# A lower bound from separate bonds, with squares for the couplings between them: 8 electrons in 7 orbitals of ethenethiol

Ethenethiol (C₂H₄S, SMILES C=CS, with its heavy atoms numbered from the left). Bond lengths in Å: C1–C2 1.32; C2–S 1.75; C1–H4 1.08. We keep 8 electrons in 7 atom-centred combinations of RHF/6-31G* orbitals, and freeze the other 24. They are 1 = sp(C1→H4), 2 = s(H4), 3 = p(C1), 4 = p(C2), 5 = p(S), 6 = sp(C2→S), 7 = sp(S→C2). Only the Coulomb integrals (pp|qq) and the larger exchange integrals (pq|pq) are kept, and the mean field of the others is included in h. Off-diagonal elements of h that are smaller than 20 millihartree are dropped.

H = Σ h_pq E_pq + ½ Σ (pq|rs) (E_pq E_rs − δ_qr E_ps), where E_pq = a†_p↑ a_q↑ + a†_p↓ a_q↓. It is defined by these rounded integrals, in units of 10 millihartree, with h_pq = h_qp and (pq|rs) = (qp|rs) = (rs|pq). Any others are zero.
h11 = −279, h22 = −224, h33 = −258, h44 = −273, h55 = −238, h66 = −307, h77 = −271, h12 = −43, h16 = −8, h17 = 2, h26 = 3, h27 = −3, h34 = −15, h45 = −9, h67 = −36
(11|11) = 82, (11|22) = 51, (11|33) = 61, (11|44) = 32, (11|55) = 18, (11|66) = 31, (11|77) = 21, (22|22) = 82, (22|33) = 38, (22|44) = 23, (22|55) = 17, (22|66) = 23, (22|77) = 19, (33|33) = 60, (33|44) = 34, (33|55) = 18, (33|66) = 31, (33|77) = 21, (44|44) = 62, (44|55) = 26, (44|66) = 60, (44|77) = 33, (55|55) = 47, (55|66) = 32, (55|77) = 46, (66|66) = 79, (66|77) = 44, (77|77) = 60
(13|13) = 7, (46|46) = 6, (57|57) = 4

Proved bounds are rounded outwards, the gaps between them come from the printed numbers, and a number after “at most” is rounded up. Means, estimates and other approximate numbers below are rounded one at a time, so a list of them can miss its exact total in the last digit, and one that shows as zero may just be small. The bounds and gains that are used to compare choices come from unrounded coefficients, so a proof with rounded ones can differ from them. Choices that are combined are tuned again together, so their gains do not simply add.

The aim is to bound the lowest energy E of 8 electrons from below, while solving nothing larger than two orbitals. Write E12 for E_pq with p = 1 and q = 2, n1 = E11, T12 = E12 + E21, d1 = n1 (n1 − 1)/2 for double occupation, and |X|² = X†X.

An exchange integral K = (pq|pq) contributes −½ K n_p n_q − 2K S_p·S_q + K P_pq to H, where S_p is the spin in orbital p and P_pq = (E_pq² + E_qp²)/2 moves a pair. Between fragments, count its first term as part of the Coulomb repulsion.

## Choosing the fragments

Keep together pairs of orbitals that form bonds in the Hartree–Fock state, and give each fragment the number of electrons that it has there, rounded:
A: orbitals 1 and 2, joined by h12 = −43, with two electrons
B: orbitals 3 and 4, joined by h34 = −15, with two electrons
C: orbital 5, with two electrons
F: orbitals 6 and 7, joined by h67 = −36, with two electrons
Solving each bond in the mean field of the rest gives occupations near m = (1.1, 0.9, 1, 1, 2, 1, 1). The potential that these put on each orbital from the other fragments is (177.5, 137, 185.45, 197.9, 155.1, 206.8, 182.2). Measure each fragment's excess of electrons Q, and each bond's dipole D, from them:
QA = n1 + n2 − 2, QB = n3 + n4 − 2, QC = n5 − 2, QF = n6 + n7 − 2
DA = (n1 − n2)/2 − 0.1, DB = (n3 − n4)/2, DF = (n6 − n7)/2

Then, with the mean field's double counting as the constant,
H = −700.55 + HA + HB + HC + HF + W − 8 T16 + 2 T17 + 3 T26 − 3 T27 − 9 T45 − 14 S1·S3 + 7 P13 − 12 S4·S6 + 6 P46 − 8 S5·S7 + 4 P57
HA = −101.5 n1 − 87 n2 + 82 d1 + 82 d2 + 51 n1 n2 − 43 T12
HB = −72.55 n3 − 75.1 n4 + 60 d3 + 62 d4 + 34 n3 n4 − 15 T34
HC = −82.9 n5 + 47 d5
HF = −100.2 n6 − 88.8 n7 + 79 d6 + 60 d7 + 44 n6 n7 − 36 T67
W = 37.625 QA QB + 17.5 QA QC + 23.5 QA QF + 20.25 QA DB + 7 QA DF + 22 QB QC + 35.5 QB QF + 14.25 QB DA + 17 QB DF + 38 QC QF + QC DA − 8 QC DB − 12 QC DF + 5 QF DA − 19 QF DB + 10.5 DA DB + 6 DA DF − 14 DB DF

## A trial state

Each bond's lowest singlet comes from a 3 × 3 matrix. With the electrons created in the order of their orbitals, up before down, the fragments' states are close to
φA = 48|20⟩ + 50|↑↓⟩ − 50|↓↑⟩ + 36|02⟩, with ⟨HA⟩ ≈ −210.22 and ⟨DA²⟩ ≈ 0.41
φB = 31|20⟩ + 50|↑↓⟩ − 50|↓↑⟩ + 33|02⟩, with ⟨HB⟩ ≈ −133.06 and ⟨DB²⟩ ≈ 0.29
φC = |2⟩, with ⟨HC⟩ ≈ −118.80
φF = 43|20⟩ + 50|↑↓⟩ − 50|↓↑⟩ + 41|02⟩, with ⟨HF⟩ ≈ −205.39 and ⟨DF²⟩ ≈ 0.41
From the unrounded means, their product Φ has an energy of about −1368.02. Mixing in a little of what the couplings do to it, in amounts that are tuned numerically with the whole of H, gives
ψ = (1 − 0.06 DA DB − 0.03 DA DF + 0.1 DB DF + 0.03 E16 − 0.02 E26 − 0.04 E35 + 0.17 E45 + 0.03 E61 − 0.02 E71) Φ
and summing exactly over its determinants shows that E ≤ −1370.46.

## A first bound

Each T lies between −2 and 2, so the hops between fragments contribute at least −50. Each P_pq − 2 S_p·S_q is at least −1, as its two parts act on different occupations, so the exchange contributes at least −17. W has only cross terms, and since 2xy ≥ −x² − y², it becomes a sum of squares once enough of each Q² and D² is added. What is added is subtracted from that fragment's Hamiltonian. The amounts are tuned numerically. A Q² costs nothing so long as the fragment still prefers its own number of electrons, but a D² costs its mean value, so the tuning keeps those small.

Completing squares exactly, with the last Q eliminated, confirms that
W + 51.9 QA² + 26.6 QB² + 28.2 QC² + 38 QF² + 7.7 DA² + 20.1 DB² + 14.6 DF² ≥ 0.
Subtract from each fragment's Hamiltonian all the terms that were added for it to complete squares, and also μQ, with μ = −2, which changes nothing as the Q add up to zero. Its lowest levels with each number of electrons, rounded down, are then these.

| fragment | 0 | 1 | 2 | 3 | 4 |
| --- | --- | --- | --- | --- | --- |
| A | −211.68 | −193.64 | −213.45 | −194.14 | −212.68 |
| B | −110.40 | −122.51 | −140.43 | −137.11 | −139.70 |
| C | −116.80 | −113.10 | −118.80 | none | none |
| F | −156.00 | −174.60 | −211.78 | −201.85 | −211.00 |

Adding the lowest of each gives E ≥ −700.55 − 50 − 17 − 213.45 − 140.43 − 118.8 − 211.78 = −1452.01.

The lower bound is at most 81.55 below the upper bound. Evaluating each nonnegative part in ψ shows where that slack lies.

| part | slack |
| --- | --- |
| the bound on the hops | 45.98 |
| the bound on the exchange | 17.00 |
| the quadratic form | 15.95 |
| fragment A, above its lowest level | 0.21 |
| fragment B, above its lowest level | 1.67 |
| fragment C, above its lowest level | 0.23 |
| fragment F, above its lowest level | 0.51 |

## What to improve

The couplings lower the energy from Φ to ψ by only about 2.44, as they act at second order, while this bound pays for them at first order. The cure is to use squares whose large part gives zero on Φ.

For the hops, it may help to use each bond's bonding and antibonding orbitals, which are nearly full and nearly empty unless the bond is stretched. Name them after the bond, with a star for antibonding. Before normalizing, simple ones are
A = (1, 1) and A* = (1, −1) on orbitals 1 and 2, with ⟨nA*⟩ ≈ 0.02 in φA
B = (1, 1) and B* = (1, −1) on orbitals 3 and 4, with ⟨nB*⟩ ≈ 0.09 in φB
F = (1, 1) and F* = (1, −1) on orbitals 6 and 7, with ⟨nF*⟩ ≈ 0.02 in φF
Between the normalized orbitals, the hops are
−3 T(A, F) − 2 T(A, F*) − 3 T(A*, F) − 8 T(A*, F*) − (9/√2) T(B, 5) + (9/√2) T(B*, 5)

With the best coefficients, better squares would gain this much (computed, not proved).

| better squares for | gain |
| --- | --- |
| the hops as they stand | 31.47 |
| the hops in terms of bonding and antibonding orbitals | 43.51 |
| the exchange | 13.49 |
| the dipoles | 15.49 |

Combined with the exchange and the dipoles, the two ways of treating the hops would gain about 60.17 and 71.88 in all, when tuned together. Treat the hops in terms of bonding and antibonding orbitals, the exchange and the dipoles.

Besides rounding, two things can make a proof fall short: its tuning leaves safety margins, and it doesn't split a coupling between two fragments if either unrounded part would be under a fifth of it.

## Squares for the hops that Pauli's principle blocks

A hop τ T between two nearly full orbitals p and q can hardly act. Summing over spin, |α a_p† − τ a_q†|²/α = τ T_pq + α (2 − n_p) + (τ²/α)(2 − n_q), in which both new terms nearly vanish on Φ. Between two nearly empty orbitals, use |α a_p + τ a_q|²/α in the same way. With α tuned, and rounding up,
−3 T(A, F) + 2.5(2 − nA) + 3.61(2 − nF) ≥ 0
−8 T(A*, F*) + 11.6 nA* + 5.52 nF* ≥ 0
−(9/√2) T(B, 5) + 6.25(2 − nB) + 6.49(2 − n5) ≥ 0

## Squares for the charge transfer

Let [Q > 0] and [Q < 0] project on too many and too few electrons in the fragment of orbital p. Removing an electron from p either starts from Q > 0 or ends at Q < 0, so, summing over spin,
|α a_p [Q > 0] + τ a_q|²/α + |α′ a_p† [Q < 0] − τ a_q†|²/α′ = τ T_pq + α n_p [Q > 0] + (τ²/α) n_q + α′ (2 − n_p) [Q < 0] + (τ²/α′)(2 − n_q).
The terms with α and α′ act only on ionized fragments, whose levels have room to come down. A hop's coefficient can be split into a part τ for each of its ends, to use the room in both fragments. With tuned values, and rounding up,
−2 T(A, F*) + 3 nA [QA > 0] + 1.34 nF* + 14(2 − nA) [QA < 0] + 0.29(2 − nF*) ≥ 0
−1.5 T(A*, F) + 10 nA* [QA > 0] + 0.23 nF + 1.8(2 − nA*) [QA < 0] + 1.25(2 − nF) ≥ 0
−1.5 T(A*, F) + 0.84 nF [QF > 0] + 2.7 nA* + 15(2 − nF) [QF < 0] + 0.15(2 − nA*) ≥ 0
(4/√2) T(B*, 5) + 8.5 nB* [QB > 0] + 0.95 n5 + 6.5(2 − nB*) [QB < 0] + 1.24(2 − n5) ≥ 0
(5/√2) T(B*, 5) + 9.4(2 − n5) [QC < 0] + 1.33(2 − nB*) ≥ 0

## Squares for the exchange

The spin S_p of one orbital in a bond turns the bond's singlet into its triplet. So does the anti-Hermitian spin current S_pq − S_qp, where S_pq = ½ a_p† σ a_q with σ the Pauli matrices. A combination Y of the two annihilates the singlet if, apart from its sign, the current's coefficient is the covalent amplitude divided by the sum of the ionic ones. Rounding that gives
Y1 = S1 − 0.6(S12 − S21)
Y6 = S6 − 0.6(S67 − S76)
Y7 = S7 + 0.6(S67 − S76)

The spin of a filled or empty orbital gives zero on Φ as it is, so there Y_p = S_p. For a spin S_r in another fragment, summing over components, |α Y_p + ½ τ S_r|²/α = τ S_p·S_r + α |Y_p|² + (τ²/4α) S_r², and α can grow until an excited level of p's fragment comes down to its ground state. With tuned values, and rounding up,
−14 S1·S3 + 30.4|Y1|² + 1.62 S3² ≥ 0
−12 S4·S6 + 18.1|Y6|² + 1.99 S4² ≥ 0
−8 S5·S7 + 10.2|Y7|² + 1.57 S5² ≥ 0

Removing a pair from orbital p, with b_p = a_p↓ a_p↑, either starts from Q > 0 in its fragment or ends at Q < −1. With brackets for the projectors on these, and e_p = 1 − n_p + d_p for an empty orbital, the squares |α b_p [Q > 0] + τ b_q|²/α + |α′ b_p† [Q < −1] + τ b_q†|²/α′ give, after rounding up,
7 P13 + 15.2 d1 [QA > 0] + 3.23 d3 + 49 e1 [QA < −1] + e3 ≥ 0
6 P46 + 12.2 d6 [QF > 0] + 2.96 d4 + 42 e6 [QF < −1] + 0.86 e4 ≥ 0
4 P57 + 20 e5 [QC < −1] + 0.8 e7 ≥ 0

## Squares for the dispersion

Give half of each product of two dipoles to each of its bonds. The terms of W with a dipole are then Σ D V, where the fields are
VA = 14.25 QB + QC + 5 QF + 5.25 DB + 3 DF
VB = 20.25 QA − 8 QC − 19 QF + 5.25 DA − 7 DF
VF = 7 QA + 17 QB − 12 QC + 3 DA − 7 DB
D doesn't vanish on a bond's state φ, but the anti-Hermitian current E_pq − E_qp excites φ in nearly the same way. So R = D + y (E_pq − E_qp) nearly annihilates it, when y minimizes the length of Rφ:
RA = DA − 0.41(E12 − E21), with ⟨|RA|²⟩ ≈ 0.001 in φA
RB = DB − 0.32(E34 − E43), with ⟨|RB|²⟩ ≈ 0.000 in φB
RF = DF − 0.42(E67 − E76), with ⟨|RF|²⟩ ≈ 0.000 in φF
The current drops out of the cross term of the square w |R + V/2w|² = w |R|² + D V + V²/4w, because it commutes with V. That replaces D V by −V²/4w, a polarization energy, and subtracts w |R|² from the bond's Hamiltonian. So w can grow until that brings one of the bond's other levels down to φ. Tuning all the coefficients together gives w = 31.1 for A, w = 25.4 for B and w = 35.7 for F. What is left of W is its terms with two Q, which we call W′.

## The improved bound

Completing squares exactly, with the last Q eliminated, confirms that
W′ − VA²/124.4 − VB²/101.6 − VF²/142.8 + 28.5 QA² + 20.8 QB² + 13.9 QC² + 28.1 QF² + 1.4 DA² + 1.1 DB² + 2.3 DF² ≥ 0.
Subtract from each fragment's Hamiltonian all the terms that were added for it to complete squares, and also μQ, with μ = −4.3, which changes nothing as the Q add up to zero. Its lowest levels with each number of electrons, rounded down, are then these.

| fragment | 0 | 1 | 2 | 3 | 4 |
| --- | --- | --- | --- | --- | --- |
| A | −208.83 | −210.71 | −211.64 | −210.86 | −184.53 |
| B | −121.82 | −139.36 | −139.72 | −139.36 | −135.09 |
| C | −118.46 | −120.36 | −120.70 | none | none |
| F | −204.10 | −205.39 | −207.88 | −207.59 | −194.86 |

Adding the lowest of each gives E ≥ −700.55 − 211.64 − 139.72 − 120.7 − 207.88 = −1380.49.

The lower bound is at most 10.03 below the upper bound. Evaluating each nonnegative part in ψ shows where that slack lies.

| part | slack |
| --- | --- |
| the squares for T(A, F) | 0.15 |
| the squares for T(A, F*) | 0.43 |
| the squares for T(A*, F) | 0.60 |
| the squares for T(A*, F*) | 0.32 |
| the squares for T(B, 5) | 0.76 |
| the squares for T(B*, 5) | 1.70 |
| the squares for S1·S3 | 0.87 |
| the squares for P13 | 0.63 |
| the squares for S4·S6 | 1.04 |
| the squares for P46 | 0.64 |
| the squares for S5·S7 | 0.05 |
| the squares for P57 | 0.17 |
| the square with RA | 0.11 |
| the square with RB | 0.21 |
| the square with RF | 0.31 |
| the quadratic form | 1.52 |
| fragment A, above its lowest level | 0.17 |
| fragment B, above its lowest level | 0.14 |
| fragment C, above its lowest level | 0.01 |
| fragment F, above its lowest level | 0.18 |
| rounding of the total and of the rows above | 0.02 |

## Result

So −1380.49 ≤ E ≤ −1370.46 is proved for this Hamiltonian. The window is 10.03 wide (about 100 millihartree). Diagonalizing in floating point gives E ≈ −1371.09, which isn't part of the proof.

# The same method for 8 electrons in 7 orbitals of ethenethiol with its C2–S bond stretched to 2.05 Å

Ethenethiol (C₂H₄S, SMILES C=CS, with its heavy atoms numbered from the left), with its C2–S bond stretched from 1.75 to 2.05 Å. Bond lengths in Å: C1–C2 1.32; C1–H4 1.08. We keep 8 electrons in 7 atom-centred combinations of RHF/6-31G* orbitals, and freeze the other 24. They are 1 = sp(C1→H4), 2 = s(H4), 3 = p(C1), 4 = p(C2), 5 = p(S), 6 = sp(C2→S), 7 = sp(S→C2). Only the Coulomb integrals (pp|qq) and the larger exchange integrals (pq|pq) are kept, and the mean field of the others is included in h. Off-diagonal elements of h that are smaller than 20 millihartree are dropped.

H = Σ h_pq E_pq + ½ Σ (pq|rs) (E_pq E_rs − δ_qr E_ps), where E_pq = a†_p↑ a_q↑ + a†_p↓ a_q↓. It is defined by these rounded integrals, in units of 10 millihartree, with h_pq = h_qp and (pq|rs) = (qp|rs) = (rs|pq). Any others are zero.
h11 = −273, h22 = −220, h33 = −253, h44 = −259, h55 = −227, h66 = −285, h77 = −253, h12 = −42, h16 = −8, h17 = 2, h26 = 3, h27 = −2, h34 = −15, h45 = −6, h67 = −23
(11|11) = 82, (11|22) = 51, (11|33) = 61, (11|44) = 32, (11|55) = 17, (11|66) = 31, (11|77) = 19, (22|22) = 82, (22|33) = 38, (22|44) = 23, (22|55) = 16, (22|66) = 23, (22|77) = 18, (33|33) = 61, (33|44) = 34, (33|55) = 17, (33|66) = 31, (33|77) = 19, (44|44) = 62, (44|55) = 23, (44|66) = 58, (44|77) = 29, (55|55) = 47, (55|66) = 28, (55|77) = 44, (66|66) = 73, (66|77) = 37, (77|77) = 55
(13|13) = 6, (46|46) = 5, (57|57) = 4

The aim is to bound the lowest energy E of 8 electrons from below, while solving nothing larger than two orbitals.

## Choosing the fragments

Keep together pairs of orbitals that form bonds in the Hartree–Fock state, and give each fragment the number of electrons that it has there, rounded:
A: orbitals 1 and 2, joined by h12 = −42, with two electrons
B: orbitals 3 and 4, joined by h34 = −15, with two electrons
C: orbital 5, with two electrons
F: orbitals 6 and 7, joined by h67 = −23, with two electrons
Solving each bond in the mean field of the rest gives occupations near m = (1.1, 0.9, 1, 1, 2, 0.9, 1.1). The potential that these put on each orbital from the other fragments is (172.8, 133.5, 180.8, 183.75, 144.5, 197.3, 169.1). Measure each fragment's excess of electrons Q, and each bond's dipole D, from them:
QA = n1 + n2 − 2, QB = n3 + n4 − 2, QC = n5 − 2, QF = n6 + n7 − 2
DA = (n1 − n2)/2 − 0.1, DB = (n3 − n4)/2, DF = (n6 − n7)/2 + 0.1

Then, with the mean field's double counting as the constant,
H = −663.68 + HA + HB + HC + HF + W − 8 T16 + 2 T17 + 3 T26 − 2 T27 − 6 T45 − 12 S1·S3 + 6 P13 − 10 S4·S6 + 5 P46 − 8 S5·S7 + 4 P57
HA = −100.2 n1 − 86.5 n2 + 82 d1 + 82 d2 + 51 n1 n2 − 42 T12
HB = −72.2 n3 − 75.25 n4 + 61 d3 + 62 d4 + 34 n3 n4 − 15 T34
HC = −82.5 n5 + 47 d5
HF = −87.7 n6 − 83.9 n7 + 73 d6 + 55 d7 + 37 n6 n7 − 23 T67
W = 37.75 QA QB + 16.5 QA QC + 22.75 QA QF + 20.5 QA DB + 8.5 QA DF + 20 QB QC + 33.625 QB QF + 14.5 QB DA + 19.25 QB DF + 35 QC QF + QC DA − 6 QC DB − 14 QC DF + 4.5 QF DA − 17.25 QF DB + 11 DA DB + 7 DA DF − 14.5 DB DF

## A trial state

Each bond's lowest singlet comes from a 3 × 3 matrix. With the electrons created in the order of their orbitals, up before down, the fragments' states are close to
φA = 48|20⟩ + 50|↑↓⟩ − 50|↓↑⟩ + 36|02⟩, with ⟨HA⟩ ≈ −206.38 and ⟨DA²⟩ ≈ 0.41
φB = 31|20⟩ + 50|↑↓⟩ − 50|↓↑⟩ + 34|02⟩, with ⟨HB⟩ ≈ −132.74 and ⟨DB²⟩ ≈ 0.30
φC = |2⟩, with ⟨HC⟩ ≈ −118.00
φF = 34|20⟩ + 50|↑↓⟩ − 50|↓↑⟩ + 41|02⟩, with ⟨HF⟩ ≈ −169.20 and ⟨DF²⟩ ≈ 0.36
From the unrounded means, their product Φ has an energy of about −1289.98. Mixing in a little of what the couplings do to it, in amounts that are tuned numerically with the whole of H, gives
ψ = (1 − 0.07 DA DB − 0.05 DA DF + 0.12 DB DF + 0.04 E16 − 0.03 E26 − 0.03 E35 + 0.11 E45 + 0.04 E61 − 0.03 E71) Φ
and summing exactly over its determinants shows that E ≤ −1291.55.

## A first bound

Each T lies between −2 and 2, so the hops between fragments contribute at least −42. Each P_pq − 2 S_p·S_q is at least −1, as its two parts act on different occupations, so the exchange contributes at least −15.

Completing squares exactly, with the last Q eliminated, confirms that
W + 48.5 QA² + 29.4 QB² + 25.5 QC² + 30.4 QF² + 8.5 DA² + 20.9 DB² + 16.5 DF² ≥ 0.
Subtract from each fragment's Hamiltonian all the terms that were added for it to complete squares, and also μQ, with μ = −7, which changes nothing as the Q add up to zero. Its lowest levels with each number of electrons, rounded down, are then these.

| fragment | 0 | 1 | 2 | 3 | 4 |
| --- | --- | --- | --- | --- | --- |
| A | −208.09 | −193.49 | −209.94 | −182.19 | −185.49 |
| B | −131.60 | −130.43 | −140.42 | −134.34 | −139.50 |
| C | −116.00 | −115.00 | −118.00 | none | none |
| F | −135.77 | −150.77 | −175.85 | −170.73 | −174.97 |

Adding the lowest of each gives E ≥ −663.68 − 42 − 15 − 209.94 − 140.42 − 118 − 175.85 = −1364.89.

The lower bound is at most 73.34 below the upper bound.

| part | slack |
| --- | --- |
| the bound on the hops | 39.57 |
| the bound on the exchange | 15.00 |
| the quadratic form | 15.86 |
| fragment A, above its lowest level | 0.31 |
| fragment B, above its lowest level | 1.62 |
| fragment C, above its lowest level | 0.05 |
| fragment F, above its lowest level | 0.91 |
| rounding of the total and of the rows above | 0.02 |

## What to improve

The couplings lower the energy from Φ to ψ by only about 1.57, as they act at second order, while this bound pays for them at first order.

For the hops, it may help to use each bond's bonding and antibonding orbitals, which are nearly full and nearly empty unless the bond is stretched. Before normalizing, simple ones are
A = (1, 1) and A* = (1, −1) on orbitals 1 and 2, with ⟨nA*⟩ ≈ 0.02 in φA
B = (1, 1) and B* = (1, −1) on orbitals 3 and 4, with ⟨nB*⟩ ≈ 0.09 in φB
F = (1, 1) and F* = (1, −1) on orbitals 6 and 7, with ⟨nF*⟩ ≈ 0.04 in φF
Between the normalized orbitals, the hops are
−2.5 T(A, F) − 2.5 T(A, F*) − 3.5 T(A*, F) − 7.5 T(A*, F*) − (6/√2) T(B, 5) + (6/√2) T(B*, 5)

With the best coefficients, better squares would gain this much (computed, not proved).

| better squares for | gain |
| --- | --- |
| the hops as they stand | 24.65 |
| the hops in terms of bonding and antibonding orbitals | 36.69 |
| the exchange | 11.42 |
| the dipoles | 15.92 |

Combined with the exchange and the dipoles, the two ways of treating the hops would gain about 53.02 and 62.60 in all, when tuned together. Treat the hops in terms of bonding and antibonding orbitals, the exchange and the dipoles.

## Squares for the hops that Pauli's principle blocks

With α tuned, and rounding up,
−2.5 T(A, F) + 2.71(2 − nA) + 2.31(2 − nF) ≥ 0
−7.5 T(A*, F*) + 14 nA* + 4.02 nF* ≥ 0
−(6/√2) T(B, 5) + 4.43(2 − nB) + 4.07(2 − n5) ≥ 0

## Squares for the charge transfer

With tuned values, and rounding up,
−2.5 T(A, F*) + 4.8 nA [QA > 0] + 1.31 nF* + 13(2 − nA) [QA < 0] + 0.49(2 − nF*) ≥ 0
−2.5 T(A*, F) + 15 nA* [QA > 0] + 0.42 nF + 3.34(2 − nA*) [QA < 0] + 1.88(2 − nF) ≥ 0
−T(A*, F) + 0.46 nF [QF > 0] + 2.2 nA* + 9.5(2 − nF) [QF < 0] + 0.11(2 − nA*) ≥ 0
(3/√2) T(B*, 5) + 6.5 nB* [QB > 0] + 0.7 n5 + 3.7(2 − nB*) [QB < 0] + 1.22(2 − n5) ≥ 0
(3/√2) T(B*, 5) + 5(2 − n5) [QC < 0] + 0.9(2 − nB*) ≥ 0

## Squares for the exchange

The spin S_p of one orbital in a bond turns the bond's singlet into its triplet. So does the anti-Hermitian spin current S_pq − S_qp, where S_pq = ½ a_p† σ a_q with σ the Pauli matrices. A combination Y of the two annihilates the singlet if, apart from its sign, the current's coefficient is the covalent amplitude divided by the sum of the ionic ones. Rounding that gives
Y1 = S1 − 0.6(S12 − S21)
Y4 = S4 + 0.77(S34 − S43)
Y6 = S6 − 0.67(S67 − S76)
Y7 = S7 + 0.67(S67 − S76)

With tuned values, and rounding up,
−12 S1·S3 + 22|Y1|² + 1.64 S3² ≥ 0
−3 S4·S6 + 3|Y4|² + 0.75 S6² ≥ 0
−7 S4·S6 + 6.5|Y6|² + 1.89 S4² ≥ 0
−8 S5·S7 + 9.4|Y7|² + 1.71 S5² ≥ 0

Removing a pair from orbital p, with b_p = a_p↓ a_p↑, either starts from Q > 0 in its fragment or ends at Q < −1. With brackets for the projectors on these, and e_p = 1 − n_p + d_p for an empty orbital, the squares |α b_p [Q > 0] + τ b_q|²/α + |α′ b_p† [Q < −1] + τ b_q†|²/α′ give
6 P13 + 8.55 d1 [QA > 0] + 4.22 d3 + 41 e1 [QA < −1] + 0.88 e3 ≥ 0
3 P46 + 5.22 d4 [QB > 0] + 1.73 d6 + 12 e4 [QB < −1] + 0.75 e6 ≥ 0
2 P46 + 4.2 d6 [QF > 0] + 0.96 d4 + 29 e6 [QF < −1] + 0.14 e4 ≥ 0
4 P57 + 17 e5 [QC < −1] + 0.95 e7 ≥ 0

## Squares for the dispersion

The terms of W with a dipole are then Σ D V, where the fields are
VA = 14.5 QB + QC + 4.5 QF + 5.5 DB + 3.5 DF
VB = 20.5 QA − 6 QC − 17.25 QF + 5.5 DA − 7.25 DF
VF = 8.5 QA + 19.25 QB − 14 QC + 3.5 DA − 7.25 DB
D doesn't vanish on a bond's state φ, but the anti-Hermitian current E_pq − E_qp excites φ in nearly the same way. So R = D + y (E_pq − E_qp) nearly annihilates it, when y minimizes the length of Rφ:
RA = DA − 0.41(E12 − E21), with ⟨|RA|²⟩ ≈ 0.001 in φA
RB = DB − 0.32(E34 − E43), with ⟨|RB|²⟩ ≈ 0.001 in φB
RF = DF − 0.37(E67 − E76), with ⟨|RF|²⟩ ≈ 0.002 in φF
Tuning all the coefficients together gives w = 28.9 for A, w = 27.4 for B and w = 28.3 for F.

## The improved bound

Completing squares exactly, with the last Q eliminated, confirms that
W′ − VA²/115.6 − VB²/109.6 − VF²/113.2 + 26.9 QA² + 22 QB² + 15.7 QC² + 23.8 QF² + 1.5 DA² + 1.7 DB² + 2.7 DF² ≥ 0.
Subtract from each fragment's Hamiltonian all the terms that were added for it to complete squares, and also μQ, with μ = −8.6, which changes nothing as the Q add up to zero. Its lowest levels with each number of electrons, rounded down, are then these.

| fragment | 0 | 1 | 2 | 3 | 4 |
| --- | --- | --- | --- | --- | --- |
| A | −204.43 | −206.13 | −207.83 | −206.75 | −176.66 |
| B | −136.28 | −137.79 | −138.25 | −137.50 | −130.10 |
| C | −117.58 | −119.08 | −119.40 | none | none |
| F | −171.77 | −172.96 | −173.67 | −173.27 | −163.86 |

Adding the lowest of each gives E ≥ −663.68 − 207.83 − 138.25 − 119.4 − 173.67 = −1302.83.

The lower bound is at most 11.28 below the upper bound.

| part | slack |
| --- | --- |
| the squares for T(A, F) | 0.19 |
| the squares for T(A, F*) | 0.72 |
| the squares for T(A*, F) | 0.81 |
| the squares for T(A*, F*) | 0.50 |
| the squares for T(B, 5) | 0.44 |
| the squares for T(B*, 5) | 1.77 |
| the squares for S1·S3 | 0.88 |
| the squares for P13 | 0.74 |
| the squares for S4·S6 | 1.36 |
| the squares for P46 | 0.67 |
| the squares for S5·S7 | 0.04 |
| the squares for P57 | 0.14 |
| the square with RA | 0.08 |
| the square with RB | 0.20 |
| the square with RF | 0.29 |
| the quadratic form | 1.64 |
| fragment A, above its lowest level | 0.22 |
| fragment B, above its lowest level | 0.17 |
| fragment C, above its lowest level | 0.01 |
| fragment F, above its lowest level | 0.40 |
| rounding of the total and of the rows above | 0.01 |

## Result

So −1302.83 ≤ E ≤ −1291.55 is proved for this Hamiltonian. The window is 11.28 wide (about 113 millihartree). Diagonalizing in floating point gives E ≈ −1292.03, which isn't part of the proof.